Relaxation rate of a facilitated spin chain with a softened constraint

In equilibrium the sites of an infinite chain independently hold 0 or 1, with probabilities 1/2 and 1/2. Site i is redrawn at rate 1 if at least one of the sets {i − 1, i + 2} and {i + 1, i + 2} holds only 1's, and at rate 1/10 otherwise. Bound the generator's gap Δ.

All bounds are rounded outwards (lower ones down, upper ones up). The percentage width comes from the printed bounds, as does the percentage after “at least”, which is rounded down.

Minus the generator is H = Σhᵢ, where hᵢ = g(1 − average over site i), and the rate g depends on the context, which is written with a dot for that site. Comparison with independent sites gives Δ ≥ 1/10.

On 2 free sites (in parentheses) between fixed ones, the nonzero blocks of H are
0(00,01,10,11)00 (and 1 more with this spectrum): [[2,−1,−1,0], [−1,2,0,−1], [−1,0,2,−1], [0,−1,−1,2]]/20, eigenvalues 0, 1/10 (×2), 1/5
0(00,01,10,11)01 (and 2 more with this spectrum): [[2,−1,−1,0], [−1,2,0,−1], [−1,0,11,−10], [0,−1,−10,11]]/20, characteristic polynomial x(10x − 1)(200x² − 240x + 31), eigenvalues 0, 1/10, (12 − √82)/20, (12 + √82)/20
0(00,01,10,11)11: [[11,−10,−1,0], [−10,20,0,−10], [−1,0,11,−10], [0,−10,−10,20]]/20, characteristic polynomial x(x − 1)(20x² − 42x + 13), eigenvalues 0, (21 − √181)/20, 1, (21 + √181)/20
1(00,01,10,11)10: [[11,−1,−10,0], [−1,11,0,−10], [−10,0,11,−1], [0,−10,−1,11]]/20, eigenvalues 0, 1/10, 1, 11/10
1(00,01,10,11)11: [[2,−1,−1,0], [−1,2,0,−1], [−1,0,2,−1], [0,−1,−1,2]]/2, eigenvalues 0, 1 (×2), 2

On 3 free sites, the slowest blocks of H are
0(000,001,010,011,100,101,110,111)00: [[3,−1,−1,0,−1,0,0,0], [−1,3,0,−1,0,−1,0,0], [−1,0,3,−1,0,0,−1,0], [0,−1,−1,12,0,0,0,−10], [−1,0,0,0,3,−1,−1,0], [0,−1,0,0,−1,3,0,−1], [0,0,−1,0,−1,0,3,−1], [0,0,0,−10,0,−1,−1,12]]/20, characteristic polynomial x(10x − 1)²(5x − 1)²(400x³ − 600x² + 188x − 15), eigenvalues 0, 1/10 (×2), 0.127, 1/5 (×2), 0.268, …
0(000,001,010,011,100,101,110,111)01: [[3,−1,−1,0,−1,0,0,0], [−1,3,0,−1,0,−1,0,0], [−1,0,12,−10,0,0,−1,0], [0,−1,−10,21,0,0,0,−10], [−1,0,0,0,3,−1,−1,0], [0,−1,0,0,−1,3,0,−1], [0,0,−1,0,−1,0,12,−10], [0,0,0,−10,0,−1,−10,21]]/20, characteristic polynomial x(10x − 1)(200x² − 240x + 31)(16000x⁴ − 41600x³ + 26720x² − 6064x + 435), eigenvalues 0, 1/10, 0.142, (12 − √82)/20, 0.247, …

A short certificate, checked exactly, is M = 0.2{h₁,h₂} + 0.35{h₂,h₃} + 0.25{h₃,h₄} + 0.2{h₄,h₅} + 0.5{h₁,h₃} + 0.15{h₂,h₄} + 0.35{h₃,h₅} + 0.4{h₁,h₄} + 0.6{h₂,h₅} + {h₁,h₅} + ΣᵢΣ_P aᵢ(P) g(P) Pᵢ ≥ 0, where h = Σg(P) P, with one projector P for each context:
context | g | a₁, a₂, a₃, a₄, a₅ | g − Σa
0·00, 0·01 | 1/10 | 0, 0, 0, 0, −0.01 | 0.11
0·10 | 1/10 | 0, 0, −0.02, 0, 0.01 | 0.11
0·11, 1·11 | 1 | 0.2, 0.15, 0.35, 0.1, 0.09 | 0.11
1·00 | 1/10 | 0, 0, −0.05, 0, 0.04 | 0.11
1·01 | 1 | 0.2, 0.08, 0.4, 0.1, 0.11 | 0.11
1·10 | 1/10 | 0, 0, −0.02, 0.01, 0 | 0.11
The anticommutators have total weight 1 at each distance up to 4, as in H², and farther terms commute and have products ≥ 0. So the translates of M add up to at most H² − 0.11H, and Δ ≥ 0.11.

Upper bounds. A test function Σₓe^(ikx)uₓ gives Δ ≤ f/S, its Dirichlet form over its variance, per site. Below, [w] is 1 where the string w occurs and 0 elsewhere. For u = [000] at k = 0, f sums probability × rate × |change|² over one direction of each move that contributes: 00(1→0)00 1/32 × 1/20 × 9; 00(1→0)01 1/32 × 1/20 × 4; 00(1→0)10 1/32 × 1/20 × 1; 00(1→0)11 1/32 × 1/2 × 1; 10(1→0)00 1/32 × 1/20 × 4; 10(1→0)01 1/32 × 1/20 × 1; 1(1→0)00 1/16 × 1/20 × 1. S is the Fourier sum of the covariances at all distances. The best few distinct bounds from each length of string, with k the best multiple of π/2 or π/3 for each u:
u | mean | covariance at distance 0, 1, … | k | S | f | Δ ≤
[0] | 1/2 | 1/4 | 0 | 1/4 | 7/64 | 7/16
[00] | 1/4 | 3/16, 1/16 | 0 | 5/16 | 3/32 | 3/10
[01] | 1/4 | 3/16, −1/16 | π | 5/16 | 57/320 | 57/100
[000] | 1/8 | 7/64, 3/64, 1/64 | 0 | 15/64 | 31/640 | 31/150
[010] | 1/8 | 7/64, −1/64, 1/64 | π | 11/64 | 1/20 | 16/55
[0000] | 1/16 | 15/256, 7/256, 3/256, 1/256 | 0 | 37/256 | 21/640 | 42/185
[00000] | 1/32 | 31/1024, 15/1024, 7/1024, 3/1024, … | 0 | 83/1024 | 107/5120 | 107/415
[000000] | 1/64 | 63/4096, 31/4096, 15/4096, 7/4096, … | 0 | 177/4096 | 261/20480 | 87/295
Optimizing u on 2, 3, 7, 9 sites (2, 4, 64, 256 parameters, 0.3 s) gives Δ ≤ 0.295, 0.199, 0.1802, 0.1796 at k = 0.

Lower bounds. Let εₘ be the least nonzero level of m consecutive terms with the worst fixed boundary. Terms more than 2 apart commute, so their products are ≥ 0, and ‖h‖ ≤ 1. Squaring the block and adding its translates, as Knabe did, then gives Δ ≥ (mεₘ − 2²)/(m − 2), which no length below makes positive. More flexibly, a semidefinite program makes Σᵢⱼhᵢhⱼ/(m − |i − j|) − γΣhᵢ/m + Y⊗1 − 1⊗Y ≥ 0 on the block, where Y acts on the excited states of m − 1 terms, within each class of strings that they connect. Over all translates Y cancels and only distant products are missing, so H² ≥ γH and Δ ≥ γ.
m | largest matrix | εₘ ≥ | that boundary | unknowns in Y | γ | seconds
3 | 8 | 1/10 | 0…00 | 48 | fails (≈ −0.0071) | 0.02
4 | 16 | 1/10 | 0…00 | 224 | 0.0527 | 0.05
5 | 32 | 1/10 | 0…00 | 960 | 0.1725 | 0.3
6 | 64 | 1/10 | 0…00 | 3968 | 0.1757 | 11
7 | 128 | 0.099999 | 0…00 | – | not run | 0.06
8 | 256 | 0.099999 | 0…00 | – | not run | 0.3

What mattered at m = 5. Each version of that inequality is limited by a worst block state (uncertified), whose products at distance 0, 1, … add up to about the best γ, in units of its energy. With Y = 0 it has 1, 23, 48, 12, 16% of its energy on successive terms, whereas Y forces equal shares.
version | % of its energy in the leading contexts | products by distance | γ
Y = 0 | 1·11: 32, 0·11: 23, 1·01: 14, 1·10: 7, the rest: 24 | 0.7186, −0.0909, −0.5862, 0.0096, 0.0012 | 0.0522
no products beyond distance 2 | 1·10: 20, 1·00: 19, 0·10: 14, 1·11: 13, the rest: 34 | 0.3611, −0.0213, −0.2448 | 0.0949
full | 0·00: 36, 0·11: 16, 1·00: 14, 0·10: 13, the rest: 21 | 0.299, −0.066, −0.085, 0.008, 0.017 | 0.1725

So 0.1757 ≤ Δ ≤ 0.1796, a width of 2.2% of the upper bound. The level ε₈ ≤ 0.100001, with ≈0, ≈0, ≈0, ≈0, ≈0, ≈0, 50, 50% of its energy on successive terms (averaged over its degenerate states), lies at least 43% below Δ: the ends put it inside the bulk gap.